Low levels of the Deutsch potential, bounded by tangent power laws

In the continuum in three dimensions, H = −½∇² + V(r) in atomic units, with V(r) = −(1 − e^(−0.1r))/r. A level (n,ℓ) has n radial nodes and angular momentum ℓ. Bound (0,0), (0,1), (1,0), (1,1), (0,3), (2,0), (0,4), (2,1) and (3,0), with errors relative to each level's binding energy.

Bounds are rounded outwards (lower ones down, upper ones up). Errors and gaps come from the printed numbers.

Here V′ = 1/r² − 0.1(10 + r)e^(−0.1r)/r² is positive, and V″ = 0.01(200 + 20r + r²)e^(−0.1r)/r³ − 2/r³. If V is a convex function of h(r), each tangent c + a h lies below V and bounds every level from below, by min–max. Concavity gives upper bounds. Any contact radius t is valid. The tables round the best t, and give the tangent's a and c, the level in the potential a h, and the bound that results. Errors are measured from the middle of the node count's intervals, in the last table.

For h = −1/r, rV″ + 2V′ = 0.01e^(−0.1r) is positive, so V is convex in h. Then a = 1 + (−1 − 0.1t)e^(−0.1t) and c = −0.1e^(−0.1t). The Coulomb levels give E ≥ c − 0.5a²/N², with N = n + ℓ + 1. This is best where t³V′ = t + (−t − 0.1t²)e^(−0.1t) equals N².
level | N | t | a | c | level of a h | lower | error
(0,0) | 1 | 6.8 | 0.14888 | −0.05066 | −0.01108 | −0.0618 | 11%
(0,1) | 2 | 11.9 | 0.33376 | −0.03042 | −0.01392 | −0.0444 | 8.4%
(1,0) | 2 | 11.9 | 0.33376 | −0.03042 | −0.01392 | −0.0444 | 30%
(1,1) | 3 | 17.4 | 0.5191 | −0.01755 | −0.01497 | −0.0326 | 23%
(0,3) | 4 | 24 | 0.6916 | −0.00907 | −0.01495 | −0.0241 | 5.5%
(2,0) | 3 | 17.4 | 0.5191 | −0.01755 | −0.01497 | −0.0326 | 45%
(0,4) | 5 | 31 | 0.81530 | −0.004505 | −0.013294 | −0.01780 | 3.7%
(2,1) | 4 | 24 | 0.6916 | −0.00907 | −0.01495 | −0.0241 | 34%
(3,0) | 4 | 24 | 0.6916 | −0.00907 | −0.01495 | −0.0241 | 54%

For h = r², rV″ − V′ = (3/r² + 0.3/r + 0.01)e^(−0.1r) − 3/r² is negative, so V is concave in h. Then a = 0.5/t³ − 0.05(10 + t)e^(−0.1t)/t³ and c = (1.5/t + 0.05)e^(−0.1t) − 1.5/t. The oscillator gives E ≤ c + M√(0.5a), with M = 4n + 2ℓ + 3. This is best where t³V′ = t + (−t − 0.1t²)e^(−0.1t) equals 0.25M².
level | M | t | a | c | level of a h | upper | error
(0,0) | 3 | 9.4 | 0.0001458 | −0.077709 | 0.025614 | −0.0520 | 6.6%
(0,1) | 5 | 14.6 | 0.00006888 | −0.06727 | 0.02934 | −0.0379 | 7.4%
(1,0) | 7 | 20 | 0.00003712 | −0.05808 | 0.03016 | −0.0279 | 18%
(1,1) | 9 | 27 | 0.000019086 | −0.04846 | 0.02780 | −0.0206 | 22%
(0,3) | 9 | 27 | 0.000019086 | −0.04846 | 0.02780 | −0.0206 | 9.8%
(2,0) | 11 | 35 | 0.00001008 | −0.04005 | 0.02469 | −0.0153 | 32%
(0,4) | 11 | 35 | 0.00001008 | −0.04005 | 0.02469 | −0.0153 | 11%
(2,1) | 13 | 45 | 5.152×10⁻⁶ | −0.03241 | 0.02086 | −0.0115 | 36%
(3,0) | 15 | 57 | 2.639×10⁻⁶ | −0.02606 | 0.01723 | −0.0088 | 44%

For h = r, V″ = 0.01(200 + 20r + r²)e^(−0.1r)/r³ − 2/r³ is negative, so V is concave in h. Then a = 1/t² − 0.1(10 + t)e^(−0.1t)/t² and c = (2/t + 0.1)e^(−0.1t) − 2/t. By scaling, E ≤ c + 0.5ε(2a)^(2/3), where ε is a node-count bound for −∇² + r.
level | ε | t | a | c | level of a h | upper | error
(0,0) | 2.3382 | 8.7 | 0.002861 | −0.09168 | 0.03740 | −0.0542 | 2.6%
(0,1) | 3.3613 | 13.9 | 0.002095 | −0.08314 | 0.04368 | −0.0394 | 3.8%
(1,0) | 4.088 | 18.4 | 0.0016215 | −0.07555 | 0.04478 | −0.0307 | 10%
(1,1) | 4.8845 | 25 | 0.00114032 | −0.06522 | 0.04232 | −0.0229 | 13%
(0,3) | 5.051 | 26 | 0.001084 | −0.06378 | 0.04230 | −0.0214 | 6.3%
(2,0) | 5.5206 | 31 | 0.0008484 | −0.05710 | 0.03927 | −0.0178 | 21%
(0,4) | 5.7945 | 34 | 0.0007380 | −0.05352 | 0.03756 | −0.0159 | 7.4%
(2,1) | 6.2077 | 39 | 0.0005923 | −0.04822 | 0.03475 | −0.0134 | 26%
(3,0) | 6.7868 | 49 | 0.0003982 | −0.03977 | 0.02916 | −0.0106 | 32%

A validated node count gives the true levels. They are shown with the gap between the best bounds above, the uncertified mean radius, and the local power 1 + rV″/V′ there:
level | E between | envelope gap | ⟨r⟩ | power
(0,0) | −0.05565 and −0.05564 | 14% | 9.03 | 0.45
(0,1) | −0.04095 and −0.04094 | 12% | 14.3 | 0.17
(1,0) | −0.03414 and −0.03413 | 40% | 19.3 | −0.06
(1,1) | −0.02643 and −0.02642 | 37% | 25.5 | −0.30
(0,3) | −0.02285 and −0.02284 | 12% | 26.6 | −0.33
(2,0) | −0.02251 and −0.02250 | 66% | 31.5 | −0.48
(0,4) | −0.017170 and −0.017169 | 11% | 34.3 | −0.56
(2,1) | −0.01802 and −0.01801 | 59% | 39.2 | −0.66
(3,0) | −0.01567 and −0.01566 | 86% | 46.4 | −0.78

Of the eight steps between these levels in order of energy, the envelopes prove (0,0) < (0,1). Convexity in −1/r itself (Baumgartner–Grosse–Martin) puts (1,0) above (0,1), (2,0) above (1,1) and (3,0) above (2,1), in fact by 0.0068, 0.0039 and 0.0024. Concavity in r² puts (1,1) below (0,3), in fact by 0.0036.